Raising a lower bound one three-body moment at a time: 4 electrons in 4 orbitals of 2-azetidinone with its O–C2 bond stretched to 2.90 Å

2-azetidinone (C₃H₅NO, SMILES O=C1CCN1, with its heavy atoms numbered from the left), with its O–C2 bond stretched from 1.20 to 2.90 Å. Bond lengths in Å: C2–C3 1.53. We keep 4 electrons in 4 atom-centred combinations of RHF/6-31G orbitals, and freeze the other 34. They are 1 = sp(C2→C3), 2 = sp(C3→C2), 3 = sp(C2), 4 = p(O).

Let a_p and b_p remove an up and a down electron from orbital p, and E_pq = a_p†a_q + b_p†b_q. Then H = Σ h_pq E_pq + ½ Σ (pq|rs) (E_pq E_rs − δ_qr E_ps) is defined by these rounded integrals, with h_pq = h_qp and (pq|rs) = (qp|rs) = (rs|pq). Any others are set to zero. That can drop small repulsion integrals, apart from their mean field, which we add to h. With that and the rounding, this H is only a model of the active space. Energies are in millihartree.
h11 = −1964, h22 = −1578, h33 = −1890, h44 = −700, h12 = −448, h13 = −129, h14 = −9, h23 = −58, h24 = 3, h34 = 41
(11|11) = 803, (11|22) = 478, (11|33) = 549, (11|44) = 180, (22|22) = 774, (22|33) = 314, (22|44) = 140, (33|33) = 663, (33|44) = 229, (44|44) = 798
(12|12) = 14, (13|13) = 47, (23|23) = 8, (34|34) = 2
(11|12) = 21, (11|13) = 40, (11|14) = −5, (11|34) = 5, (22|12) = 17, (22|13) = 31, (22|14) = −3, (22|23) = −46, (22|24) = 3, (33|12) = −9, (33|13) = −8, (33|23) = 27, (33|34) = 2, (44|13) = −8, (44|14) = −3, (44|23) = 8, (44|34) = 19
(12|13) = 8, (12|23) = −2, (13|23) = −8

E₀ is the lowest energy of this finite-basis H for N↑ = 2 up and N↓ = 2 down electrons. Write u_p = a_p†a_p and d_p = b_p†b_p for the occupations. ⟨H⟩ is linear in the moments, the expectation values of normal-ordered products, which make up the reduced density matrices (RDMs). As H is real, we can take the state to be real, so that a product and its adjoint have the same moment. We also average every state over exchanging up and down, so that ⟨d1⟩ = ⟨u1⟩ and so on. Minimizing ⟨H⟩ over all values of the moments that meet a chosen set of necessary conditions is a semidefinite program, and gives a lower bound (the variational 2-RDM method, or bootstrap).

The N-representability conditions that we impose are:
- Sum rules: ⟨(N↑ − 2)X⟩ = ⟨(N↓ − 2)X⟩ = 0, where X is 1, a_p†a_q or b_p†b_q.
- Products of occupations have the moments of some probability distribution over determinants. Any other moment has the box bounds ±0.5.
- The square O†O has ⟨O†O⟩ ≥ 0 for every real combination O of the operators in a chosen basis, so that their moment matrix ⟨A†B⟩ is positive semidefinite. It has a block for each way of changing N↑ and N↓, up to exchanging them: a†a (with b†b and 1), a†b, aa, ba, a†a†, a†b†, a and a†. Complete blocks give the P (pair), Q (hole pair) and G (particle–hole) conditions.

This H is small enough to diagonalize, so we do that first. To make a trial state, we take the main kets of the exact lowest state, and optimize and round their amplitudes. This trial state, which we don't normalize, gives an upper bound. In its kets, pq creates the singlet pair a_p†b_q† + a_q†b_p†, and pp creates a_p†b_p†.
ψ = 200|12 33⟩ + 177|22 33⟩ + 158|11 33⟩ − 39|12 34⟩ − 36|11 34⟩ − 30|22 34⟩ + 11|24 33⟩ + 10|14 33⟩ − 8|11 22⟩ − 5|13 22⟩ − 3|11 23⟩ + 3|11 44⟩ + 3|12 44⟩ + 2|22 44⟩
Its energy is U ≈ −5254.728, and its correlation energy, counted from the determinant of its most occupied natural orbitals, is 16.3. The orbitals hold 0.96, 1.04, 1.93 and 0.07 electrons. By the gap we mean U minus the lower bound, and by a gain or loss a rise or fall of the lower bound.

Let T be a product that moves one or two electrons, and let Π project on a pattern of occupations of some spin orbitals that T leaves alone, its spectators. The Cauchy–Schwarz inequality gives |⟨ΠT⟩| ≤ √(⟨ΠT†T⟩⟨ΠTT†⟩), which is the condition from a 2×2 moment matrix. For T = a1†a2, say, T†T = u2(1 − u1) and TT† = u1(1 − u2). So the right side has the probabilities of the determinants that ΠT acts on and leads to, and our distribution gives both. With one spectator for a T that moves two electrons, or two for a T that moves one, the left sides for all the patterns share a single new three-body moment z: the average of T times the spectators' occupations. Each confines z to an interval, and if the intervals don't meet, the minimizer is ruled out.

We start with these operators in the basis:
Complete blocks: aa, ba, a†a†, a†b†
The bound is then −5266.43.

At each step we add one three-body moment with its inequalities. A candidate's conflict is the highest lower end of its intervals minus the lowest upper end, which is never positive in a true state. We work it out for every new moment whose patterns can all occur. Where it is positive, we shortlist the moments with the largest conflicts, the best by a cheap score that uses ψ, and a few at random. We try each candidate by solving again, and keep the best. Those that we show or work through are picked afterwards: the winner, and a random sample of the others. Choices are made before rounding, and ties or very near ties are broken arbitrarily. Gains, losses and computed bounds follow from the rounded gaps, so a very small gain or loss shows as zero. Moments, matrix entries, weights and other diagnostics are each rounded from unrounded values, so they can disagree in the last digits, or show as zero when small. Numbers are computed in floating point unless they are called proved. Proved bounds are rounded outwards, and the windows between them come from the printed numbers, as do percentages. By the minimizer we mean the optimal moments, taken near their analytic centre if they aren't unique.

Step 1. The gap is 11.70. We try 18 candidates, and show 8.
The off-diagonal moments that lower the minimizer's energy most, relative to ψ, are ⟨a3†a4⟩ = −0.24 (−0.18 in ψ; coefficient 164 in ⟨H⟩, counting every term with this moment), ⟨a2†a3⟩ = 0.018 (0.009 in ψ; coefficient −232 in ⟨H⟩), ⟨u2a1†a3⟩ = −0.014 (−0.002 in ψ; coefficient 132 in ⟨H⟩) and ⟨u1a3†a4⟩ = −0.16 (−0.09 in ψ; coefficient 20 in ⟨H⟩).
The minimizer's likeliest determinants, leaving out mirror images, have these probabilities (and in ψ): u1u3d2d3 0.29 (0.27), u2u3d2d3 0.20 (0.21), u1u3d1d3 0.068 (0.17), u1u3d1d4 0.056 (0.0088), u1u4d2d3 0.0081 (0.010), u1u3d2d4 0.0073 (0.010), u2u3d2d4 0.0036 (0.0061).
(a) Take T = a1†a2 and z = ⟨u3d2T⟩. The minimizer has ⟨T⟩ = 0.486 (0.490 in ψ; coefficient −1792 in ⟨H⟩), ⟨u3T⟩ = 0.459 (0.473 in ψ; coefficient −4 in ⟨H⟩) and ⟨d2T⟩ = 0.251 (0.256 in ψ; coefficient 68 in ⟨H⟩).
For u3 = 1 and d2 = 1, |z| ≤ √(0.2042 × 0.295) = 0.245.
For u3 = 1 and d2 = 0, |⟨u3T⟩ − z| ≤ √(0.297 × 0.1251) = 0.193, so 0.266 ≤ z ≤ 0.652.
For u3 = 0 and d2 = 1, |⟨d2T⟩ − z| ≤ √(0.0038 × 0.0082) = 0.006, so 0.245 ≤ z ≤ 0.257.
For u3 = 0 and d2 = 0, |⟨T⟩ − ⟨u3T⟩ − ⟨d2T⟩ + z| ≤ √(0.0073 × 0.056) = 0.020, so 0.204 ≤ z ≤ 0.244.
The conflict is 0.022, and adding z gains 7.61.
(b) Take T = a1†a2 and z = ⟨d2d3T⟩. The minimizer has ⟨T⟩ = 0.486 (0.490 in ψ; coefficient −1792 in ⟨H⟩), ⟨d2T⟩ = 0.251 (0.256 in ψ; coefficient 68 in ⟨H⟩) and ⟨d3T⟩ = 0.459 (0.473 in ψ; coefficient −36 in ⟨H⟩).
For d2 = 1 and d3 = 1, |z| ≤ √(0.2042 × 0.296) = 0.246.
For d2 = 1 and d3 = 0, |⟨d2T⟩ − z| ≤ √(0.0038 × 0.0075) = 0.005, so 0.246 ≤ z ≤ 0.256.
For d2 = 0 and d3 = 1, |⟨d3T⟩ − z| ≤ √(0.297 × 0.1251) = 0.193, so 0.266 ≤ z ≤ 0.652.
For d2 = 0 and d3 = 0, |⟨T⟩ − ⟨d2T⟩ − ⟨d3T⟩ + z| ≤ √(0.0081 × 0.056) = 0.021, so 0.203 ≤ z ≤ 0.245.
The conflict is 0.021, and adding z gains 7.35.
Other candidates:
T | spectators | conflict | gain
a1†a2 | u3, d1 | 0.021 | 7.22
a1†a2 | u3, d3 | 0.014 | 2.95
a1†a2 | d1, d3 | 0.021 | 7.05
a1†a2 | d1, d4 | 0.021 | 6.20
a3†a4 | u2, d2 | 0.033 | 4.76
a1†b2†b3a4 | d4 | 0.0017 | 0.00
We keep T = a1†a2 with spectators u3 and d2.

Step 2. The gap is 4.09. We try 17 candidates, and show 9.
(a) Take T = a1†a2 and z = ⟨d2d4T⟩. The minimizer has ⟨T⟩ = 0.4891 (0.4903 in ψ; coefficient −1792 in ⟨H⟩), ⟨d2T⟩ = 0.2540 (0.2560 in ψ; coefficient 68 in ⟨H⟩) and ⟨d4T⟩ = 0.0229 (0.018 in ψ; coefficient 0 in ⟨H⟩).
For d2 = 1 and d4 = 1, |z| ≤ √(0.00187 × 0.0185) = 0.0059.
For d2 = 1 and d4 = 0, |⟨d2T⟩ − z| ≤ √(0.2205 × 0.2732) = 0.2454, so 0.0086 ≤ z ≤ 0.4994.
For d2 = 0 and d4 = 1, |⟨d4T⟩ − z| ≤ √(0.01139 × 0.0198) = 0.0150, so 0.0079 ≤ z ≤ 0.0379.
For d2 = 0 and d4 = 0, |⟨T⟩ − ⟨d2T⟩ − ⟨d4T⟩ + z| ≤ √(0.2819 × 0.1699) = 0.2188, so −0.4310 ≤ z ≤ 0.0066.
The conflict is 0.0027, and adding z gains 1.03.
(b) Take T = a1†a3†a4a2 and z = ⟨d2T⟩. The minimizer has ⟨T⟩ = −0.0947 (−0.084 in ψ; coefficient 0 in ⟨H⟩).
For d2 = 1, |z| ≤ √(0.002515 × 0.282) = 0.0266.
For d2 = 0, |⟨T⟩ − z| ≤ √(0.01853 × 0.1699) = 0.0561, so −0.1508 ≤ z ≤ −0.0386.
The conflict is 0.0120, and adding z gains 0.29.
Other candidates:
T | spectators | conflict | gain
a1†a3 | u2, d1 | 0.0063 | 0.13
a1†a3 | u4, d1 | 0.0063 | 0.13
a2†a4 | u3, d1 | 0.0039 | 0.08
a3†a4 | d1, d3 | 0.0076 | 0.57
a1†b2†b3a3 | d1 | 0.018 | 0.42
a1†b2†b3a3 | d4 | 0.018 | 0.42
a2†b3†b4a3 | u4 | 0.0018 | 0.00
We keep T = a1†a2 with spectators d2 and d4.

Step 3. The gap is 3.06. We try 17 candidates, and show 8.
(a) Take T = a1†a3 and z = ⟨u4d2T⟩. The minimizer has ⟨T⟩ = 0.0074 (0.004 in ψ; coefficient −516 in ⟨H⟩), ⟨u4T⟩ = 0.0070 (0.0054 in ψ; coefficient −32 in ⟨H⟩) and ⟨d2T⟩ = −0.0027 (−0.00282 in ψ; coefficient 124 in ⟨H⟩).
For u4 = 1 and d2 = 1, |z| ≤ √(0.00177 × 0.0114) = 0.0045.
For u4 = 1 and d2 = 0, |⟨u4T⟩ − z| ≤ √(0 × 0.017) = 0.0000, so 0.0070 ≤ z ≤ 0.0070.
For u4 = 0 and d2 = 1, |⟨d2T⟩ − z| ≤ √(0.219 × 0.000572) = 0.0112, so −0.0139 ≤ z ≤ 0.0085.
For u4 = 0 and d2 = 0, |⟨T⟩ − ⟨u4T⟩ − ⟨d2T⟩ + z| ≤ √(0.280 × 0.000045) = 0.0035, so −0.0066 ≤ z ≤ 0.0004.
The conflict is 0.0066, and adding z gains 0.08.
(b) Take T = a1†b2†b3a3 and z = ⟨d1T⟩. The minimizer has ⟨T⟩ = 0.0187 (0.011 in ψ; coefficient −32 in ⟨H⟩).
For d1 = 1, |z| ≤ √(0.267 × 0.000045) = 0.0035.
For d1 = 0, |⟨T⟩ − z| ≤ √(0.0018 × 0.00059) = 0.0010, so 0.0177 ≤ z ≤ 0.0197.
The conflict is 0.0142, and adding z gains 0.21.
Other candidates:
T | spectators | conflict | gain
a1†a3 | u2, d2 | 0.0066 | 0.08
a1†a3 | u4, d1 | 0.0074 | 0.08
a2†a3 | u1, d1 | 0.0038 | 0.12
a2†a4 | u1, d2 | 0.011 | 0.07
a2†a4 | u3, d2 | 0.011 | 0.07
a2†b3†b4a3 | u4 | 0.00093 | 0.01
We keep T = a1†b2†b3a3 with spectator d1.

Step 4. The gap is 2.850. We try 19 candidates, and show 8.
The minimizer's likeliest determinants, leaving out mirror images, have these probabilities (and in ψ): u1u3d2d3 0.27 (0.27), u2u3d2d3 0.22 (0.21), u1u3d1d3 0.16 (0.17), u1u3d1d4 0.016 (0.0088), u1u3d2d4 0.013 (0.010), u1u4d2d3 0.012 (0.010), u2u3d2d4 0.0038 (0.0061).
(a) Take T = a2†a3 and z = ⟨u4d1T⟩. The minimizer has ⟨T⟩ = 0.0083 (0.00862 in ψ; coefficient −232 in ⟨H⟩), ⟨d1T⟩ = −0.0046 (0.000 in ψ; coefficient 0 in ⟨H⟩) and ⟨u4T⟩ = 0.0054 (0.0049 in ψ; coefficient 32 in ⟨H⟩).
For u4 = 1 and d1 = 1, |z| ≤ √(0.00048 × 0.0129) = 0.0025.
For u4 = 1 and d1 = 0, |⟨u4T⟩ − z| ≤ √(0.00129 × 0.0038) = 0.0022, so 0.0032 ≤ z ≤ 0.0076.
For u4 = 0 and d1 = 1, |⟨d1T⟩ − z| ≤ √(0.173 × 0.000801) = 0.0118, so −0.0164 ≤ z ≤ 0.0072.
For u4 = 0 and d1 = 0, |⟨T⟩ − ⟨d1T⟩ − ⟨u4T⟩ + z| ≤ √(0.280 × 0.000181) = 0.0071, so −0.0146 ≤ z ≤ −0.0004.
The conflict is 0.0036, and adding z gains 0.115.
(b) Take T = a3†a4 and z = ⟨d1d4T⟩. The minimizer has ⟨T⟩ = −0.2021 (−0.183 in ψ; coefficient 164 in ⟨H⟩), ⟨d1T⟩ = −0.1135 (−0.093 in ψ; coefficient 20 in ⟨H⟩) and ⟨d4T⟩ = −0.0022 (−0.0027 in ψ; coefficient 76 in ⟨H⟩).
For d1 = 1 and d4 = 1, |z| ≤ √(0.000062 × 0.028) = 0.0013.
For d1 = 1 and d4 = 0, |⟨d1T⟩ − z| ≤ √(0.02871 × 0.4243) = 0.1104, so −0.2239 ≤ z ≤ −0.0031.
For d1 = 0 and d4 = 1, |⟨d4T⟩ − z| ≤ √(0.000062 × 0.018) = 0.0011, so −0.0033 ≤ z ≤ −0.0011.
For d1 = 0 and d4 = 0, |⟨T⟩ − ⟨d1T⟩ − ⟨d4T⟩ + z| ≤ √(0.01576 × 0.4824) = 0.0872, so −0.0008 ≤ z ≤ 0.1736.
The conflict is 0.0023, and adding z gains 0.119.
Other candidates:
T | spectators | conflict | gain
a3†a4 | u1, d4 | 0.0021 | 0.095
a3†a4 | d2, d4 | 0.0023 | 0.131
a1†a3†a4a2 | d1 | 0.0050 | 0.179
a1†a3†a4a2 | d2 | 0.0050 | 0.177
a1†b3†b2a2 | d4 | 0.0080 | 0.096
a1†b3†b4a4 | u3 | 0.0023 | 0.001
We keep T = a1†a3†a4a2 with spectator d1.

Step 5. The gap is 2.671. We try 15 candidates, and show 9.
(a) Take T = a2†a3 and z = ⟨u4d1T⟩. The minimizer has ⟨T⟩ = 0.0066 (0.0086 in ψ; coefficient −232 in ⟨H⟩), ⟨d1T⟩ = −0.0056 (0.000 in ψ; coefficient 0 in ⟨H⟩) and ⟨u4T⟩ = 0.0053 (0.0049 in ψ; coefficient 32 in ⟨H⟩).
For u4 = 1 and d1 = 1, |z| ≤ √(0.00034 × 0.0131) = 0.0021.
For u4 = 1 and d1 = 0, |⟨u4T⟩ − z| ≤ √(0.00144 × 0.0043) = 0.0025, so 0.0028 ≤ z ≤ 0.0078.
For u4 = 0 and d1 = 1, |⟨d1T⟩ − z| ≤ √(0.174 × 0.000885) = 0.0124, so −0.0180 ≤ z ≤ 0.0068.
For u4 = 0 and d1 = 0, |⟨T⟩ − ⟨d1T⟩ − ⟨u4T⟩ + z| ≤ √(0.28 × 0) = 0.0000, so −0.0069 ≤ z ≤ −0.0069.
The conflict is 0.0097, and adding z gains 0.163.
(b) Take T = a1†b1†b2a2 and z = ⟨u4T⟩. The minimizer has ⟨T⟩ = 0.20485 (0.2045 in ψ; coefficient 28 in ⟨H⟩).
For u4 = 1, |z| ≤ √(0.004290 × 0.01511) = 0.00805.
For u4 = 0, |⟨T⟩ − z| ≤ √(0.2189 × 0.1738) = 0.19505, so 0.00980 ≤ z ≤ 0.39990.
The conflict is 0.00175, and adding z gains 0.627.
Other candidates:
T | spectators | conflict | gain
a1†a3 | u2, d2 | 0.0045 | 0.101
a1†a3 | u2, d3 | 0.0030 | 0.001
a1†a3 | u4, d2 | 0.0045 | 0.101
a2†a3 | u1, d2 | 0.0041 | 0.123
a2†a3 | u4, d2 | 0.0041 | 0.123
a1†b3†b2a2 | d4 | 0.0076 | 0.093
a2†b4†b3a3 | d1 | 0.0011 | 0.000
We keep T = a1†b1†b2a2 with spectator u4.

Step 6. The gap is 2.044. We try 15 candidates, and show 10.
(a) Take T = a1†a3 and z = ⟨u2d1T⟩. The minimizer has ⟨T⟩ = 0.0051 (0.0037 in ψ; coefficient −516 in ⟨H⟩), ⟨d1T⟩ = 0.0086 (0.0068 in ψ; coefficient 160 in ⟨H⟩) and ⟨u2T⟩ = −0.0018 (−0.00166 in ψ; coefficient 132 in ⟨H⟩).
For u2 = 1 and d1 = 1, |z| ≤ √(0.280 × 0.000803) = 0.0150.
For u2 = 1 and d1 = 0, |⟨u2T⟩ − z| ≤ √(0.22 × 0) = 0.0000, so −0.0018 ≤ z ≤ −0.0018.
For u2 = 0 and d1 = 1, |⟨d1T⟩ − z| ≤ √(0.00059 × 0.0147) = 0.0029, so 0.0057 ≤ z ≤ 0.0115.
For u2 = 0 and d1 = 0, |⟨T⟩ − ⟨d1T⟩ − ⟨u2T⟩ + z| ≤ √(0.00122 × 0.0114) = 0.0037, so −0.0020 ≤ z ≤ 0.0054.
The conflict is 0.0075, and adding z gains 0.141.
(b) Take T = a2†a3 and z = ⟨u1d2T⟩. The minimizer has ⟨T⟩ = 0.0103 (0.0086 in ψ; coefficient −232 in ⟨H⟩), ⟨u1T⟩ = 0.0050 (0.0037 in ψ; coefficient −32 in ⟨H⟩) and ⟨d2T⟩ = 0.0111 (0.0092 in ψ; coefficient −184 in ⟨H⟩).
For u1 = 1 and d2 = 1, |z| ≤ √(0.280 × 0.000803) = 0.0150.
For u1 = 1 and d2 = 0, |⟨u1T⟩ − z| ≤ √(0.17 × 0) = 0.0000, so 0.0050 ≤ z ≤ 0.0050.
For u1 = 0 and d2 = 1, |⟨d2T⟩ − z| ≤ √(0.00122 × 0.0050) = 0.0025, so 0.0086 ≤ z ≤ 0.0136.
For u1 = 0 and d2 = 0, |⟨T⟩ − ⟨u1T⟩ − ⟨d2T⟩ + z| ≤ √(0.00059 × 0.0119) = 0.0026, so 0.0032 ≤ z ≤ 0.0084.
The conflict is 0.0036, and adding z gains 0.014.
Other candidates:
T | spectators | conflict | gain
a1†a3 | u4, d1 | 0.0074 | 0.141
a2†a3 | u1, d3 | 0.0037 | 0.007
a2†a3 | u4, d1 | 0.0080 | 0.121
a2†a3 | u4, d2 | 0.0036 | 0.014
a1†b3†b2a2 | d4 | 0.0067 | 0.084
a1†b3†b2a3 | u2 | 0.00038 | 0.001
a1†b3†b2a4 | u2 | 0.0018 | 0.003
a1†b3†b2a4 | d1 | 0.0017 | 0.001
We keep T = a1†a3 with spectators u2 and d1.

Step 7. The gap is 1.903. We try 17 candidates, and show 10.
The minimizer's likeliest determinants, leaving out mirror images, have these probabilities (and in ψ): u1u3d2d3 0.27 (0.27), u2u3d2d3 0.21 (0.21), u1u3d1d3 0.16 (0.17), u1u3d1d4 0.015 (0.0088), u1u3d2d4 0.011 (0.010), u1u4d2d3 0.011 (0.010), u2u3d2d4 0.0049 (0.0061).
(a) Take T = a1†a3 and z = ⟨u4d2T⟩. The minimizer has ⟨T⟩ = 0.00778 (0.004 in ψ; coefficient −516 in ⟨H⟩), ⟨u4T⟩ = 0.00672 (0.0054 in ψ; coefficient −32 in ⟨H⟩) and ⟨d2T⟩ = −0.00131 (−0.0028 in ψ; coefficient 124 in ⟨H⟩).
For u4 = 1 and d2 = 1, |z| ≤ √(0.001163 × 0.01112) = 0.00360.
For u4 = 1 and d2 = 0, |⟨u4T⟩ − z| ≤ √(0.000644 × 0.01464) = 0.00307, so 0.00365 ≤ z ≤ 0.00979.
For u4 = 0 and d2 = 1, |⟨d2T⟩ − z| ≤ √(0.2188 × 0.0007599) = 0.01289, so −0.01420 ≤ z ≤ 0.01158.
For u4 = 0 and d2 = 0, |⟨T⟩ − ⟨u4T⟩ − ⟨d2T⟩ + z| ≤ √(0.2813 × 0.0000943) = 0.00515, so −0.00752 ≤ z ≤ 0.00278.
The conflict is 0.00087, and adding z gains 0.004.
(b) Take T = a3†a4 and z = ⟨d2d4T⟩. The minimizer has ⟨T⟩ = −0.19733 (−0.183 in ψ; coefficient 164 in ⟨H⟩), ⟨d2T⟩ = −0.08878 (−0.0902 in ψ; coefficient 0 in ⟨H⟩) and ⟨d4T⟩ = −0.00236 (−0.0027 in ψ; coefficient 76 in ⟨H⟩).
For d2 = 1 and d4 = 1, |z| ≤ √(0.0000611 × 0.0163) = 0.00100.
For d2 = 1 and d4 = 0, |⟨d2T⟩ − z| ≤ √(0.01602 × 0.4830) = 0.08796, so −0.17674 ≤ z ≤ −0.00082.
For d2 = 0 and d4 = 1, |⟨d4T⟩ − z| ≤ √(0.0000611 × 0.0274) = 0.00129, so −0.00365 ≤ z ≤ −0.00107.
For d2 = 0 and d4 = 0, |⟨T⟩ − ⟨d2T⟩ − ⟨d4T⟩ + z| ≤ √(0.02606 × 0.4284) = 0.10566, so 0.00053 ≤ z ≤ 0.21185.
The conflict is 0.00160, and adding z gains 0.087.
Other candidates:
T | spectators | conflict | gain
a1†a4 | u2, d3 | 0.00046 | 0.003
a3†a4 | u1, d4 | 0.0014 | 0.081
a3†a4 | u2, d4 | 0.0014 | 0.081
a3†a4 | d1, d3 | 0.0016 | 0.080
a3†a4 | d2, d3 | 0.0015 | 0.084
a1†b1†b3a2 | d4 | 0.0048 | 0.016
a1†b2†b1a4 | u2 | 0.0023 | 0.029
a1†b3†b2a2 | d4 | 0.0027 | 0.029
We keep T = a3†a4 with spectators d2 and d4.

Step 8. The gap is 1.816. We try 17 candidates, and show 11.
Take T = a1†b3†b4a2 and z = ⟨d1T⟩. The minimizer has ⟨T⟩ = −0.0842 (−0.0838 in ψ; coefficient 0 in ⟨H⟩).
For d1 = 1, |z| ≤ √(0.01164 × 0.1740) = 0.0450.
For d1 = 0, |⟨T⟩ − z| ≤ √(0.00473 × 0.2808) = 0.0364, so −0.1206 ≤ z ≤ −0.0478.
The conflict is 0.0028, and adding z gains 0.089.
Other candidates:
T | spectators | conflict | gain
a1†a2 | d1, d2 | 0.00030 | 0.068
a1†a2 | d2, d3 | 0.00032 | 0.032
a1†a2 | d3, d4 | 0.00030 | 0.068
a1†a3 | u2, d2 | 0.00087 | 0.020
a2†a4 | u1, d2 | 0.0026 | 0.055
a2†a4 | u3, d2 | 0.0026 | 0.055
a3†a4 | u1, d3 | 0.00060 | 0.019
a1†b1†b3a2 | d4 | 0.0044 | 0.015
a1†b3†b2a2 | d4 | 0.0027 | 0.028
a2†b3†b4a4 | u1 | 0.0027 | 0.006
We keep T = a1†b3†b4a2 with spectator d1.

Step 9. The gap is 1.727. We try 15 candidates, and show 10.
(a) Take T = a2†a4 and z = ⟨u3d2T⟩. The minimizer has ⟨T⟩ = 0.0294 (0.0262 in ψ; coefficient 12 in ⟨H⟩), ⟨d2T⟩ = 0.0128 (0.0119 in ψ; coefficient 12 in ⟨H⟩) and ⟨u3T⟩ = 0.0296 (0.0268 in ψ; coefficient 0 in ⟨H⟩).
For u3 = 1 and d2 = 1, |z| ≤ √(0.001140 × 0.219) = 0.0158.
For u3 = 1 and d2 = 0, |⟨u3T⟩ − z| ≤ √(0.000611 × 0.282) = 0.0131, so 0.0165 ≤ z ≤ 0.0427.
For u3 = 0 and d2 = 1, |⟨d2T⟩ − z| ≤ √(0.0111 × 0.00076) = 0.0029, so 0.0099 ≤ z ≤ 0.0157.
For u3 = 0 and d2 = 0, |⟨T⟩ − ⟨d2T⟩ − ⟨u3T⟩ + z| ≤ √(0.014 × 0.00014) = 0.0014, so 0.0116 ≤ z ≤ 0.0144.
The conflict is 0.0021, and adding z gains 0.054.
(b) Take T = a3†a4 and z = ⟨u1d2T⟩. The minimizer has ⟨T⟩ = −0.19496 (−0.183 in ψ; coefficient 164 in ⟨H⟩), ⟨u1T⟩ = −0.10640 (−0.093 in ψ; coefficient 20 in ⟨H⟩) and ⟨d2T⟩ = −0.08888 (−0.0902 in ψ; coefficient 0 in ⟨H⟩).
For u1 = 1 and d2 = 1, |z| ≤ √(0.01105 × 0.2808) = 0.05570.
For u1 = 1 and d2 = 0, |⟨u1T⟩ − z| ≤ √(0.01400 × 0.1748) = 0.04947, so −0.15587 ≤ z ≤ −0.05693.
For u1 = 0 and d2 = 1, |⟨d2T⟩ − z| ≤ √(0.005182 × 0.2185) = 0.03365, so −0.12253 ≤ z ≤ −0.05523.
For u1 = 0 and d2 = 0, |⟨T⟩ − ⟨u1T⟩ − ⟨d2T⟩ + z| ≤ √(0.01125 × 0.2817) = 0.05629, so −0.05661 ≤ z ≤ 0.05597.
The conflict is 0.00123, and adding z gains 0.023.
Other candidates:
T | spectators | conflict | gain
a1†a2 | d1, d2 | 0.00033 | 0.100
a1†a2 | d3, d4 | 0.00033 | 0.100
a1†b1†b3a2 | d2 | 0.0051 | 0.026
a1†b1†b3a2 | d4 | 0.0051 | 0.026
a1†b3†b2a2 | d4 | 0.0053 | 0.043
a1†b3†b4a4 | u3 | 0.0034 | 0.013
a2†b4†b3a3 | u1 | 0.0049 | 0.019
a2†b4†b3a3 | u4 | 0.0049 | 0.019
We keep T = a1†a2 with spectators d1 and d2.

Step 10. The gap is 1.627. We try 17 candidates, and show 9.
The minimizer's likeliest determinants, leaving out mirror images, have these probabilities (and in ψ): u1u3d2d3 0.27 (0.27), u2u3d2d3 0.21 (0.21), u1u3d1d3 0.16 (0.17), u1u3d1d4 0.014 (0.0088), u1u3d2d4 0.011 (0.010), u1u4d2d3 0.011 (0.010), u2u3d2d4 0.0052 (0.0061).
(a) Take T = a1†a4 and z = ⟨d1d4T⟩. The minimizer has ⟨T⟩ = 0.02786 (0.0259 in ψ; coefficient −36 in ⟨H⟩), ⟨d1T⟩ = 0.01087 (0.0099 in ψ; coefficient −20 in ⟨H⟩) and ⟨d4T⟩ = 0.00079 (0.0000 in ψ; coefficient −12 in ⟨H⟩).
For d1 = 1 and d4 = 1, |z| ≤ √(0.0000070 × 0.0138) = 0.00031.
For d1 = 1 and d4 = 0, |⟨d1T⟩ − z| ≤ √(0.01214 × 0.1614) = 0.04427, so −0.03340 ≤ z ≤ 0.05514.
For d1 = 0 and d4 = 1, |⟨d4T⟩ − z| ≤ √(0.000000000079 × 0.012) = 0.00000, so 0.00079 ≤ z ≤ 0.00079.
For d1 = 0 and d4 = 0, |⟨T⟩ − ⟨d1T⟩ − ⟨d4T⟩ + z| ≤ √(0.006153 × 0.2692) = 0.04070, so −0.05690 ≤ z ≤ 0.02450.
The conflict is 0.00048, and adding z gains 0.002.
(b) Take T = a3†a4 and z = ⟨u1d4T⟩. The minimizer has ⟨T⟩ = −0.19531 (−0.183 in ψ; coefficient 164 in ⟨H⟩), ⟨u1T⟩ = −0.10664 (−0.093 in ψ; coefficient 20 in ⟨H⟩) and ⟨d4T⟩ = −0.00251 (−0.00273 in ψ; coefficient 76 in ⟨H⟩).
For u1 = 1 and d4 = 1, |z| ≤ √(0.0001763 × 0.0258) = 0.00213.
For u1 = 1 and d4 = 0, |⟨u1T⟩ − z| ≤ √(0.02504 × 0.4299) = 0.10375, so −0.21039 ≤ z ≤ −0.00289.
For u1 = 0 and d4 = 1, |⟨d4T⟩ − z| ≤ √(0.0000070 × 0.0174) = 0.00035, so −0.00286 ≤ z ≤ −0.00216.
For u1 = 0 and d4 = 0, |⟨T⟩ − ⟨u1T⟩ − ⟨d4T⟩ + z| ≤ √(0.01654 × 0.4825) = 0.08933, so −0.00317 ≤ z ≤ 0.17549.
The conflict is 0.00076, and adding z gains 0.012.
Other candidates:
T | spectators | conflict | gain
a1†a3 | u2, d4 | 0.00053 | 0.015
a1†a3 | d3, d4 | 0.00077 | 0.068
a2†a3 | d3, d4 | 0.0010 | 0.075
a3†a4 | u2, d4 | 0.00075 | 0.012
a1†b3†b1a4 | u3 | 0.0033 | 0.007
a1†b3†b1a4 | d4 | 0.0032 | 0.003
a1†b3†b4a4 | u2 | 0.0029 | 0.007
We keep T = a2†a3 with spectators d3 and d4.

Step 11. The gap is 1.552. We try 17 candidates, and show 9.
(a) Take T = a1†a3 and z = ⟨d1d2T⟩. The minimizer has ⟨T⟩ = 0.00204 (0.0037 in ψ; coefficient −516 in ⟨H⟩), ⟨d1T⟩ = 0.00602 (0.0068 in ψ; coefficient 160 in ⟨H⟩) and ⟨d2T⟩ = −0.00264 (−0.00282 in ψ; coefficient 124 in ⟨H⟩).
For d1 = 1 and d2 = 1, |z| ≤ √(0.000236 × 0.00066) = 0.00039.
For d1 = 1 and d2 = 0, |⟨d1T⟩ − z| ≤ √(0.2810 × 0.01380) = 0.06227, so −0.05625 ≤ z ≤ 0.06829.
For d1 = 0 and d2 = 1, |⟨d2T⟩ − z| ≤ √(0.2190 × 0.01154) = 0.05027, so −0.05291 ≤ z ≤ 0.04763.
For d1 = 0 and d2 = 0, |⟨T⟩ − ⟨d1T⟩ − ⟨d2T⟩ + z| ≤ √(0.00090 × 0.000107) = 0.00031, so 0.00103 ≤ z ≤ 0.00165.
The conflict is 0.00064, and adding z gains 0.055.
(b) Take T = a3†a4 and z = ⟨u1d4T⟩. The minimizer has ⟨T⟩ = −0.19591 (−0.183 in ψ; coefficient 164 in ⟨H⟩), ⟨u1T⟩ = −0.10667 (−0.093 in ψ; coefficient 20 in ⟨H⟩) and ⟨d4T⟩ = −0.00250 (−0.00273 in ψ; coefficient 76 in ⟨H⟩).
For u1 = 1 and d4 = 1, |z| ≤ √(0.0001893 × 0.0257) = 0.00221.
For u1 = 1 and d4 = 0, |⟨u1T⟩ − z| ≤ √(0.02501 × 0.4304) = 0.10375, so −0.21042 ≤ z ≤ −0.00292.
For u1 = 0 and d4 = 1, |⟨d4T⟩ − z| ≤ √(0.0000041 × 0.0176) = 0.00027, so −0.00277 ≤ z ≤ −0.00223.
For u1 = 0 and d4 = 0, |⟨T⟩ − ⟨u1T⟩ − ⟨d4T⟩ + z| ≤ √(0.01670 × 0.4818) = 0.08970, so −0.00296 ≤ z ≤ 0.17644.
The conflict is 0.00071, and adding z gains 0.013.
Other candidates:
T | spectators | conflict | gain
a1†a4 | u2, d4 | 0.0010 | 0.014
a1†a4 | u3, d4 | 0.0010 | 0.014
a3†a4 | u2, d4 | 0.00071 | 0.013
a1†b3†b2a2 | d1 | 0.0018 | 0.025
a1†b3†b2a2 | d4 | 0.0018 | 0.025
a2†b3†b4a4 | u1 | 0.0034 | 0.009
a2†b3†b4a4 | u3 | 0.0034 | 0.009
We keep T = a1†a3 with spectators d1 and d2.

Step 12. The gap is 1.497. We try 17 candidates, and show 10.
Take T = a1†b2†b1a4 and z = ⟨u3T⟩. The minimizer has ⟨T⟩ = 0.0175 (0.0149 in ψ; coefficient 0 in ⟨H⟩).
For u3 = 1, |z| ≤ √(0.000732 × 0.280) = 0.0143.
For u3 = 0, |⟨T⟩ − z| ≤ √(0.0114 × 0.00014) = 0.0013, so 0.0162 ≤ z ≤ 0.0188.
The conflict is 0.0019, and adding z gains 0.034.
Other candidates:
T | spectators | conflict | gain
a1†a2 | d2, d3 | 0.00020 | 0.030
a1†a4 | u2, d3 | 0.0010 | 0.019
a1†a4 | u2, d4 | 0.0010 | 0.014
a3†a4 | u1, d4 | 0.00058 | 0.010
a1†b3†b2a2 | d1 | 0.0022 | 0.021
a1†b3†b4a4 | u3 | 0.0038 | 0.011
a1†b3†b4a4 | d1 | 0.0026 | 0.007
a2†b3†b4a4 | u1 | 0.0036 | 0.009
a2†b3†b4a4 | u3 | 0.0036 | 0.009
We keep T = a1†b2†b1a4 with spectator u3.

Step 13. The gap is 1.463. We try 16 candidates, and show 10.
The minimizer's likeliest determinants, leaving out mirror images, have these probabilities (and in ψ): u1u3d2d3 0.27 (0.27), u2u3d2d3 0.21 (0.21), u1u3d1d3 0.16 (0.17), u1u3d1d4 0.014 (0.0088), u1u4d2d3 0.011 (0.010), u1u3d2d4 0.011 (0.010), u2u3d2d4 0.0052 (0.0061).
Take T = a1†b3†b4a4 and z = ⟨u2T⟩. The minimizer has ⟨T⟩ = −0.0041 (0.000 in ψ; coefficient 0 in ⟨H⟩).
For u2 = 1, |z| ≤ √(0.0000024 × 0.00014) = 0.0000.
For u2 = 0, |⟨T⟩ − z| ≤ √(0 × 0.43) = 0.0000, so −0.0041 ≤ z ≤ −0.0041.
The conflict is 0.0041, and adding z gains 0.012.
Other candidates:
T | spectators | conflict | gain
a1†a4 | u2, d1 | 0.0015 | 0.034
a1†a4 | u2, d4 | 0.0011 | 0.016
a1†a4 | u3, d1 | 0.0015 | 0.034
a1†a4 | u3, d4 | 0.0011 | 0.016
a3†a4 | u1, d1 | 0.0010 | 0.020
a3†a4 | u2, d1 | 0.0010 | 0.020
a1†b3†b4a4 | d1 | 0.0031 | 0.009
a1†b3†b4a4 | d2 | 0.0031 | 0.009
a2†b3†b4a4 | u1 | 0.0039 | 0.009
We keep T = a1†a4 with spectators u2 and d1.

Step 14. The gap is 1.429. We try 17 candidates, and show 7.
(a) Take T = a1†a4 and z = ⟨u3d4T⟩. The minimizer has ⟨T⟩ = 0.02806 (0.0259 in ψ; coefficient −36 in ⟨H⟩), ⟨u3T⟩ = 0.02831 (0.0256 in ψ; coefficient 0 in ⟨H⟩) and ⟨d4T⟩ = 0.00107 (0.0000 in ψ; coefficient −12 in ⟨H⟩).
For u3 = 1 and d4 = 1, |z| ≤ √(0 × 0.026) = 0.00000.
For u3 = 1 and d4 = 0, |⟨u3T⟩ − z| ≤ √(0.001806 × 0.4302) = 0.02787, so 0.00044 ≤ z ≤ 0.05618.
For u3 = 0 and d4 = 1, |⟨d4T⟩ − z| ≤ √(0.0000070 × 0.00014) = 0.00003, so 0.00104 ≤ z ≤ 0.00110.
For u3 = 0 and d4 = 0, |⟨T⟩ − ⟨u3T⟩ − ⟨d4T⟩ + z| ≤ √(0.01636 × 0.000633) = 0.00322, so −0.00190 ≤ z ≤ 0.00454.
The conflict is 0.00104, and adding z gains 0.016.
(b) Take T = a3†b3†b4a4 and z = ⟨u2T⟩. The minimizer has ⟨T⟩ = 0.01186 (0.0138 in ψ; coefficient 4 in ⟨H⟩).
For u2 = 1, |z| ≤ √(0.00000699 × 0.483) = 0.00184.
For u2 = 0, |⟨T⟩ − z| ≤ √(0.0002180 × 0.4302) = 0.00968, so 0.00218 ≤ z ≤ 0.02154.
The conflict is 0.00034, and adding z gains 0.001.
Other candidates:
T | spectators | conflict | gain
a1†a2 | d1, d3 | 0.00025 | 0.035
a1†a4 | u2, d4 | 0.0010 | 0.016
a3†a4 | u1, d1 | 0.0011 | 0.015
a1†b3†b4a4 | u3 | 0.0038 | 0.013
a2†b3†b4a4 | u3 | 0.0037 | 0.010
We keep T = a1†a2 with spectators d1 and d3.

Step 15. The gap is 1.394. We try 16 candidates, and show 10.
(a) Take T = a1†a4 and z = ⟨u2d4T⟩. The minimizer has ⟨T⟩ = 0.02823 (0.0259 in ψ; coefficient −36 in ⟨H⟩), ⟨u2T⟩ = −0.00030 (0.0002 in ψ; coefficient −12 in ⟨H⟩) and ⟨d4T⟩ = 0.00102 (0.0000 in ψ; coefficient −12 in ⟨H⟩).
For u2 = 1 and d4 = 1, |z| ≤ √(0.0000060 × 0.00014) = 0.00003.
For u2 = 1 and d4 = 0, |⟨u2T⟩ − z| ≤ √(0.01629 × 0.000617) = 0.00317, so −0.00347 ≤ z ≤ 0.00287.
For u2 = 0 and d4 = 1, |⟨d4T⟩ − z| ≤ √(0 × 0.025) = 0.00000, so 0.00102 ≤ z ≤ 0.00102.
For u2 = 0 and d4 = 0, |⟨T⟩ − ⟨u2T⟩ − ⟨d4T⟩ + z| ≤ √(0.001838 × 0.4302) = 0.02812, so −0.05563 ≤ z ≤ 0.00061.
The conflict is 0.00099, and adding z gains 0.016.
(b) Take T = a1†b1†b4a4 and z = ⟨u3T⟩. The minimizer has ⟨T⟩ = 0.00066 (−0.0001 in ψ; coefficient 0 in ⟨H⟩).
For u3 = 1, |z| ≤ √(0 × 0.16) = 0.00000.
For u3 = 0, |⟨T⟩ − z| ≤ √(0 × 0.00045) = 0.00000, so 0.00066 ≤ z ≤ 0.00066.
The conflict is 0.00066, and adding z gains 0.001.
Other candidates:
T | spectators | conflict | gain
a3†a4 | u1, d1 | 0.00088 | 0.011
a3†a4 | u1, d3 | 0.00050 | 0.015
a3†a4 | u2, d4 | 0.00058 | 0.011
a1†b3†b4a4 | u2 | 0.0036 | 0.013
a1†b3†b4a4 | d2 | 0.0027 | 0.006
a2†b3†b4a4 | u1 | 0.0036 | 0.011
a2†b3†b4a4 | u3 | 0.0036 | 0.011
a3†b3†b4a4 | u2 | 0.00036 | 0.002
We keep T = a1†a4 with spectators u2 and d4.

With 15 three-body moments, the bound is −5256.106 and the gap is 1.378. We stop here to keep the program small. This is what each of the earlier moments is now worth:
T | spectators | gain when added | loss if removed now
a1†a2 | u3, d2 | 7.61 | 0.265
a1†a2 | d2, d4 | 1.03 | 0.000
a1†b2†b3a3 | d1 | 0.21 | 0.000
a1†a3†a4a2 | d1 | 0.179 | 0.001
a1†b1†b2a2 | u4 | 0.627 | 0.458
a1†a3 | u2, d1 | 0.141 | 0.000
a3†a4 | d2, d4 | 0.087 | 0.140
a1†b3†b4a2 | d1 | 0.089 | 0.175
a1†a2 | d1, d2 | 0.100 | 0.071
a2†a3 | d3, d4 | 0.075 | 0.109
a1†a3 | d1, d2 | 0.055 | 0.071
a1†b2†b1a4 | u3 | 0.034 | 0.081
a1†a4 | u2, d1 | 0.034 | 0.047
a1†a2 | d1, d3 | 0.035 | 0.035
Adding all the 225 other such moments whose patterns can all occur would leave a gap of 1.337.
For comparison, complete P, Q and G conditions with our distribution over determinants but none of these inequalities would leave a gap of 0.395. Adding the T1 and T2 conditions as well, ⟨O†O + OO†⟩ ≥ 0 for every cubic O, would leave 0.116.

The sum-of-squares certificate for the conditions that we chose, rounded to rational numbers and verified in exact arithmetic, proves E₀ ≥ −5256.107.

With the trial state, we have proved −5256.107 ≤ E₀ ≤ −5254.728, a window of 1.379, or 8.5% of ψ's correlation energy. Our earlier diagonalization gave E₀ ≈ −5254.844, so the lower bound is off by 1.263 and the upper by 0.116.